Moment hierarchy for a compass–Heisenberg-type model on the honeycomb lattice with centred hexagons, K = (−1, −1), J = −0.1

Spins 1/2 with Pauli matrices σ = (X, Y, Z) sit on the infinite honeycomb lattice with centred hexagons. Its 2D cell has three sites (A1, A2, B), and A2(0,1) is A2 shifted by (0,1) cells. Each cell's nine bonds form two classes of equivalent bonds:
class 1, K₁ = −1: x-bonds A1–A2, A1–A2(0,1), A1–A2(−1,1) (making a connected net)
class 2, K₂ = −1: y-bonds A1–B, A1–B(−1,0), A1–B(−1,1); z-bonds A2–B, A2–B(−1,0), A2–B(0,−1) (spokes, making a connected net)
At these couplings classes 1 and 2 are also equivalent to each other, but only symmetries that keep each class are used.
H = Σ K σᵞᵢσᵞⱼ + J Σ σᵢ·σⱼ counts each bond once, with J = −0.1. Here γ is the bond's own axis. Bound the ground-state energy per site, e.

Bounds and proved ranges are rounded outwards (lower ends down, upper ends up). Gaps and percentages come from the printed numbers.

Let k₁, k₂ be the means of ⟨σᵞσᵞ⟩ over each class and c₁, c₂ those of ⟨σ·σ⟩ over each class. Then e = −k₁ − 2k₂ − 0.1 c₁ − 0.2 c₂. A symmetry that permutes the bonds' axes permutes X, Y and Z with them, by a rotation that includes time reversal if the permutation is odd. One bond is diagonal in Bell states, with levels 1.3, 0.9, −1.1, −1.1. Term by term, e ≥ −3 × 1.1 = −3.3000.

Any state bounds e from above. These repeat a unit along the given cell vectors, perhaps with commuting or disjoint gates on top, so that interval arithmetic can evaluate them on the infinite lattice.
optimized unit | repeated by | e ≤
three unentangled spins | (1,0) (0,1) | −1.6768
three spins with 9 commuting gates exp(−iθSᶻSᶻ), one a bond, in local axes | (1,0) (0,1) | −1.7416
one 16-site and one 8-site cluster | (2,0) (2,−4) | −1.7250
one 15-site cluster joined by three 4-site and one 3-site gate | (2,−3) (1,1) | −1.7423

The matrix ⟨P†Q⟩ over any list of operators is positive semidefinite in every state. A ground state averaged over symmetries keeps its energy, so entries can be equated under translations and 12 point operations, and many vanish or coincide by spin symmetries and time reversal. Optimizing over the remaining entries, or moments, is a semidefinite program, whose dual certificate is verified in interval arithmetic. Lists are centred on A1 and B, with 1 included, and reach is the sum of an operator's sites' distances from the centre, in bonds. For example, with A1, A2, B, A2(0,1) as sites 0 to 3, the matrix's real part includes
P \ Q | X₀ | X₁ | X₂ | iZ₀Y₂ | iZ₀Y₃
X₀ | 1 | k₁ | ⟨X₀X₂⟩ | k₂ | ⟨Y₀Y₃⟩
X₁ | k₁ | 1 | ⟨X₀X₂⟩ | 0 | 0
X₂ | ⟨X₀X₂⟩ | ⟨X₀X₂⟩ | 1 | −⟨Z₀Z₂⟩ | 0
iZ₀Y₂ | k₂ | 0 | −⟨Z₀Z₂⟩ | 1 | ⟨Z₀Z₂⟩
iZ₀Y₃ | ⟨Y₀Y₃⟩ | 0 | 0 | ⟨Z₀Z₂⟩ | 1

rung | operators added (how many at each centre) | moments | e ≥ | relative gap to −1.7423 | uncertified k₁, k₂, c₁, c₂ | seconds
1 | X, Y, Z to reach 1 (21+21); H's own bond strings to reach 1 (18+18) | 15 | −2.0454 | 17% | 0.61, 0.61, 0.68, 0.68 | <0.1
2 | X, Y, Z to reach 2 (57+57); H's own bond strings to reach 3 (90+90) | 338 | −1.9210 | 10% | 0.57, 0.57, 0.68, 0.68 | 0.2
3 | other Pauli strings on bonds to reach 2 (72+72) | 417 | −1.9210 | 10% | 0.57, 0.57, 0.68, 0.68 | 0.3
4 | products of spins two steps apart to reach 2 (189+189) | 1257 | −1.8666 | 7.1% | 0.55, 0.55, 0.67, 0.67 | 2
5 | three-spin products to reach 2 (405+405) | 1257 | −1.8139 | 4.1% | 0.54, 0.54, 0.66, 0.66 | 4
6 | H's own bond strings to reach 4 (126+126); other Pauli strings on bonds to reach 3 (180+180); products of spins two steps apart to reach 3 (405+405) | 4048 | −1.8012 | 3.4% | 0.53, 0.53, 0.66, 0.66 | 24
Three-spin products live on connected triples.

Starting from rung 5's −1.8139, each group of operators is either dropped or extended by one shell, and the extensions' gains were used to choose rung 6:
operators | e ≥ if dropped | next reach (how many) | moments | e ≥ if extended
X, Y, Z | −1.8139 | 3 (111+111) | 2206 | −1.8109
H's own bond strings | −1.8263 | 4 (126+126) | 1624 | −1.8113
other Pauli strings on bonds | −1.8139 | 3 (180+180) | 1829 | −1.8089
products of spins two steps apart | −1.8239 | 3 (405+405) | 2835 | −1.8039
three-spin products | −1.8666 | not run | – | –
Dropping three-spin products costs most, 0.0527 or 74% of that rung's gap. Of the extensions that were run, that of products of spins two steps apart gains most, 0.01 or 14% of that rung's gap.

Rung 6 raises the −3.3000 found by hand to −1.8012, with a separate certificate that isn't printed. So −1.8012 ≤ e ≤ −1.7423, which is 0.0655 to 0.1244 below the unentangled state's −1.6768. Diagonalizing 12 sites with periods (2,−2) (1,1) gives an uncertified −1.7976. Minimizing and maximizing a mean under rung 5 and e ≤ −1.7423 bounds it too.
symmetry-averaged mean | rung 6, uncertified | best trial state | proved range
k₁ | 0.534 | 0.515 | 0.212 to 0.784
k₂ | 0.534 | 0.514 | 0.373 to 0.666
c₁ | 0.662 | 0.668 | not run
c₂ | 0.662 | 0.667 | 0.343 to 0.871

At other values of J, rung 5 and a state with commuting gates, its repeating unit and angles chosen afresh for each row, give these bounds, beside the rung's uncertified means:
J | e ≥ | e ≤ | relative gap | k₁ | k₂ | c₁ | c₂
−0.7 | −3.3186 | −3.2770 | 1.3% | 0.46 | 0.46 | 0.93 | 0.93
−0.5 | −2.7739 | −2.7230 | 1.9% | 0.48 | 0.48 | 0.89 | 0.89
−0.3 | −2.2621 | −2.1992 | 2.9% | 0.51 | 0.51 | 0.81 | 0.81
0.1 | −1.4918 | −1.4343 | 4.0% | 0.54 | 0.54 | 0.38 | 0.38
0.3 | −1.3832 | −1.3673 | 1.2% | 0.45 | 0.45 | −0.03 | −0.03
0.7 | −1.7545 | −1.7433 | 0.64% | 0.23 | 0.23 | −0.50 | −0.50